Bosons with three-body repulsion on the Lieb lattice at filling 1

Each site of the infinite Lieb lattice (A sites at the corners of squares and B sites on their edges) holds any number of bosons, n = b†b. An A site (1/3 of all) has 4 neighbours, and a B site has 2 neighbours.
H = −Σ_⟨ij⟩ K_ij + Σ u_i, with K_ij = b_i†b_j + h.c. and u = (20/3)n(n − 1)(n − 2).
Bound e, the lowest energy per site at mean density ⟨n⟩ = 1.

Bounds and percentage ranges are rounded outwards (lower ends down, upper ends up), and the tail's coefficients down. Gaps and other percentages come from the printed numbers.

Anderson's bound writes H as a sum of overlapping cluster Hamiltonians h, each at least its lowest level. A chemical potential handles the density: replacing u by v = u + 0.6n shifts e by 0.6. Each h conserves N = Σ n, so small N can be diagonalized (levels at or near the minimum are rounded down, to certified floors). For the tail of large N, h is bounded by a sum of one-site floors, since ±K_ij ≤ n_i + n_j.
A bond, from A to B, has h = −K₁₂ + ¼v₁ + ½v₂. On |0, 2⟩, |1, 1⟩, |2, 0⟩ it is [0.6, −√2, 0; −√2, 0.45, −√2; 0, −√2, 0.3]. For N = 0…4 the lowest levels are 0, −0.778, −1.5557, −1.522, 0.048. For whole n the floor is (5/3)n³ − 5n² + (149/60)n ≥ 10n − 22.55 on A and (10/3)n³ − 10n² + (179/30)n ≥ 10n − 21.4 on B, so h ≥ 10N − 43.95, which is at least 6.05 from N = 5 on. So e ≥ −0.6 + 4/3 × (−1.5557) ≥ −2.675.

For the star of bonds around an A site, let h be u + 1.23n at the centre, plus the mean of 2u + 2.46n − 4K over its 4 neighbours. For N = 0…10 the lowest levels are 0, −1.101, −2.202, −2.825, −3.115, −3.1169, −2.819, −2.152, −0.931, 1.298, 5.547. For whole n the floor is (20/3)n³ − 20n² + 10.563n ≥ 15n − 35.541 on the centre and (10/3)n³ − 10n² + 6.2816n ≥ 15n − 30.771 on each of 4 tips, so h ≥ 15N − 158.625, which is at least 6.375 from N = 11 on. The stars add up to H with u replaced by u + 1.23n, so e ≥ −1.23 + 1/3 × (−3.1169) ≥ −2.269.

Trial states bound e from above. The best Gutzwiller product of one-site states that was found has probabilities P(0), P(1), … ≈ 0.205, 0.485, 0.305, 0.005, <0.001, … with |⟨b⟩| = 0.93 on A, and 0.286, 0.484, 0.229, 0.001, <0.001, … with |⟨b⟩| = 0.87 on B. From its unrounded amplitudes, on-site energy 0.0974 and hopping −2.153 give e ≤ −2.055. Products of clusters of 2 and 1 sites, holding 1/4 of the bonds, give −2.077. Those of 4 sites, holding 9/16 of the bonds, give −2.108.

In the table, a cluster's bonds first have equal weights within a class, each with its share of its ends. Then each u, n and bond gets its own weight. The chemical potential is optimized for every entry. Sectors up to the listed N (lower for a row's smaller clusters) are certified one by one, on symmetric states, which hold the lowest level by Perron–Frobenius. A double star is a bond and every bond that touches it. Gaps from the reweighted bounds to −2.108 are relative to T = 2.20, the size of the hopping energy in the cluster product.
clusters | sites | N ≤ | states in the largest sector | e ≥ (equal) | e ≥ (reweighted) | gap | seconds
bonds | 2 | 24 | 25 | −2.673 | −2.673 | 26% | 0.1
stars | 5, 3 | 13 | 194 | −2.321 | −2.269 | 7.3% | 0.4
double stars | 6 | 15 | 3771 | −2.274 | −2.253 | 6.6% | 2

Once averaged over the lattice's symmetries, a state has the same ⟨n⟩, ⟨u⟩ and ⟨K⟩ throughout each class, and reweighting exploits that. The optimum of the equally weighted double stars has these uncertified averages:
part | averages | its best share of the class's u or K
α: 1 B site of degree 2 | ⟨n⟩ = 0.95, ⟨u⟩ = 0.04 | 0.34
β: 1 A site of degree 4 | ⟨n⟩ = 1.14, ⟨u⟩ = 0.18 | 0.96
γ: 3 B sites of degree 1 | ⟨n⟩ = 0.91, ⟨u⟩ = 0.03 | 0.66
δ: 1 A site of degree 1 | ⟨n⟩ = 1.18, ⟨u⟩ = 0.12 | 0.04
1 bond α–β | ⟨K⟩ = 1.65 | 0.28
3 bonds β–γ | ⟨K⟩ = 1.75 | 0.66
1 bond α–δ | ⟨K⟩ = 1.90 | 0.06
After reweighting, ⟨u⟩ = 0.04 on B sites, ⟨u⟩ = 0.18 on A sites and ⟨K⟩ = 1.75 on bonds. Leaving the weights of n, of u or of the bonds unoptimized gives −2.254, −2.259 or −2.272. With all weights free, also making equivalent sites agree on every P(n) up to n = 4 gives −2.250. At the reweighted optimum (−2.253) the 6-site cluster has N = 6. Thus −2.250 ≤ e ≤ −2.108, and the Gutzwiller bound is too high by 2.4% to 8.9% of T.

With the hopping scaled by s, using reweighted double stars:
s | e ≥ | Gutzwiller e ≤ | its largest |⟨b⟩|
1/4 | −0.546 | −0.494 | 0.88
1/2 | −1.104 | −1.002 | 0.90
3/4 | −1.673 | −1.522 | 0.91
5/4 | −2.841 | −2.599 | 0.94
3/2 | −3.437 | −3.152 | 0.95
2 | −4.650 | −4.286 | 0.97
As e is concave in s, the true hopping energy at s = 1 is at least (−4.65 + 2.108)/1 = −2.542 and at most (−2.108 + 0.546)/0.75 < −2.082.